The best order of 7 unequal ions on a ring

7 classical particles move on a circle of radius 1: 2 of kind A (charge q = 1), 1 of kind B (charge q = 3), 2 of kind C (charge q = 4), 1 of kind D (charge q = 6) and 1 of kind E (charge q = 9). A pair at chord distance r adds qq′/r. Find the order in the ground state, and enclose its energy E₀.

Bounds, including the cost of other orders, are rounded outwards (lower ones down, upper ones up), and the closest rival's energy down and its slack up. Percentages come from the printed bounds.

Clusters first. Each pair is best off diametrically opposite, which gives AA 1 × 0.5, AB 2 × 1.5, AC 4 × 2, AD 2 × 3, AE 2 × 4.5, BC 2 × 6, BD 1 × 9, BE 1 × 13.5, CC 1 × 8, CD 2 × 12, CE 2 × 18, DE 1 × 27. So E₀ ≥ 156. The sum of a triple's three such pair energies has the minimum (certified as below) AAB 3.954 (×1), AAC 5.032 (×2), AAD 7.158 (×1), AAE 10.305 (×1), ABC 10.611 (×4), ABD 14.895 (×2), ABE 21.231 (×2), ACC 13.321 (×2), ACD 18.665 (×4), ACE 26.573 (×4), ADE 37.140 (×2), BCC 23.051 (×1), BCD 30.938 (×2), BCE 42.503 (×2), BDE 56.052 (×1), CCD 36.823 (×1), CCE 50.162 (×1), CDE 65.133 (×2). Each pair lies in 5 triples, and dividing the total by 5 gives E₀ ≥ 174.25. The 35 clusters of 4, divided by 10, give 189.04. The 21 clusters of 5, divided by 10, give 201.79.

In a fixed cyclic order a pair's angle θ stays between 0 and 2π, and with r = 2 sin(θ/2) its energy has a second derivative of at least (1/8)qq′. Under shifts δ with Σqδ = 0, the pairs' Taylor terms ½ × (1/8)qq′(δ − δ′)² add up to (7/4)Σqδ², as Σq = 28. So trial angles with net torques G (per radian) bound their whole order by E ≥ E_trial − Σ (1/7)G²/q. Take ACBDCAE at 0, 38.8, 89.1, 147.6, 211.7, 250.9, 305.6 degrees. For each later particle, a row gives the distance, the pair energy and the torque on that particle, each calculated from the angles.
A₁ | 0.664, 6.02117, 8.549 | 1.403, 2.13818, 1.086 | 1.921, 3.12404, 0.454 | 1.924, 2.07905, −0.295 | 1.629, 0.61378, −0.218 | 0.914, 9.84472, −9.578
C₂ | 0.85, 14.118, 15.035 | 1.626, 14.75832, 5.283 | 1.996, 8.01538, 0.249 | 1.922, 2.08112, −0.299 | 1.453, 24.77378, −11.714
B₃ | 0.977, 18.41917, 16.445 | 1.754, 6.84037, 1.872 | 1.975, 1.51912, 0.122 | 1.899, 14.21503, −2.344
D₄ | 1.061, 22.61339, 18.059 | 1.568, 3.82538, 1.513 | 1.963, 27.50535, 2.673
C₅ | 0.671, 5.96211, 8.372 | 1.462, 24.63195, 11.505
A₆ | 0.919, 9.79486, 9.468
particle | G | slack
A₁ | 0.002 | 5.7×10⁻⁷
C₂ | −0.005 | 8.9×10⁻⁷
B₃ | 0.026 | 3.2×10⁻⁵
D₄ | −0.063 | 9.5×10⁻⁵
C₅ | 0.008 | 2.3×10⁻⁶
A₆ | 0.022 | 6.9×10⁻⁵
E₇ | 0.01 | 1.6×10⁻⁶
The rows' pair energies sum to 23.82094 + 63.7466 + 40.99369 + 53.94412 + 30.59406 + 9.79486. The minimum for ACBDCAE is therefore in [222.89406, 222.89427].

trial for ACBDCAE | lower | upper | gap/E₀
equal spacing | 200 | 227 | 12%
equilibrium rounded to 5° | 222.0 | 223.1 | 0.49%
equilibrium rounded to 1° | 222.857 | 222.899 | 0.019%
equilibrium rounded to 0.1° | 222.89406 | 222.89427 | 9.4×10⁻⁵%
Measured from the final upper bound, the cluster bounds leave 30%, 22%, 15% and 9.5%.

The closest rival, ABDCCAE, taken at 0, 34.6, 93.2, 157.2, 212.6, 251.6, 306, has the torques −0.002, −0.045, 0.008, −0.063, 0.085, −0.052, 0.068, so it can't go below its energy less its slack, 222.9050 − 0.0010 = 222.904. Certifying all 90 orders (up to rotation and reflection) at their equilibria, in interval arithmetic, took 0.2 s. The table has the lowest 14 and the highest two.
rank | order | spacings, each to the nearest degree | E, at least
1 | ACBDCAE | 39, 50, 58, 64, 39, 55, 54 | 222.89423
2 | ABDCCAE | 35, 59, 64, 55, 39, 54, 54 | 222.9049
3 | ACCBDAE | 39, 55, 50, 59, 47, 56, 55 | 222.9199
4 | ABCDCAE | 34, 50, 64, 64, 39, 55, 54 | 222.9622
5 | ACADCBE | 39, 38, 45, 64, 51, 69, 54 | 222.9787
6 | ACBCDAE | 39, 50, 50, 64, 47, 56, 54 | 222.9798
7 | ACBEACD | 38, 51, 69, 55, 39, 64, 44 | 222.9927
8 | ACCADBE | 39, 55, 38, 44, 60, 70, 55 | 222.994
9 | ABCCDAE | 34, 50, 55, 64, 47, 56, 54 | 222.995
10 | ABEACCD | 34, 69, 55, 39, 55, 64, 44 | 223.011
11 | ACCBEAD | 38, 55, 51, 69, 56, 47, 45 | 223.015
12 | ACBDACE | 39, 50, 58, 45, 38, 75, 54 | 223.049
13 | ACADBCE | 39, 38, 44, 58, 51, 75, 54 | 223.053
14 | ABDACCE | 35, 58, 44, 38, 56, 75, 54 | 223.086
89 | AABCDEC | 21, 31, 49, 64, 86, 74, 35 | 224.32
90 | AABCEDC | 21, 31, 49, 75, 86, 63, 35 | 224.34
The first equilibrium's energy is at most 222.89424. So 222.89423 ≤ E₀ ≤ 222.89424, and the ground state is ACBDCAE. Any inequivalent order costs at least 0.010 more, about 0.0045% of E₀.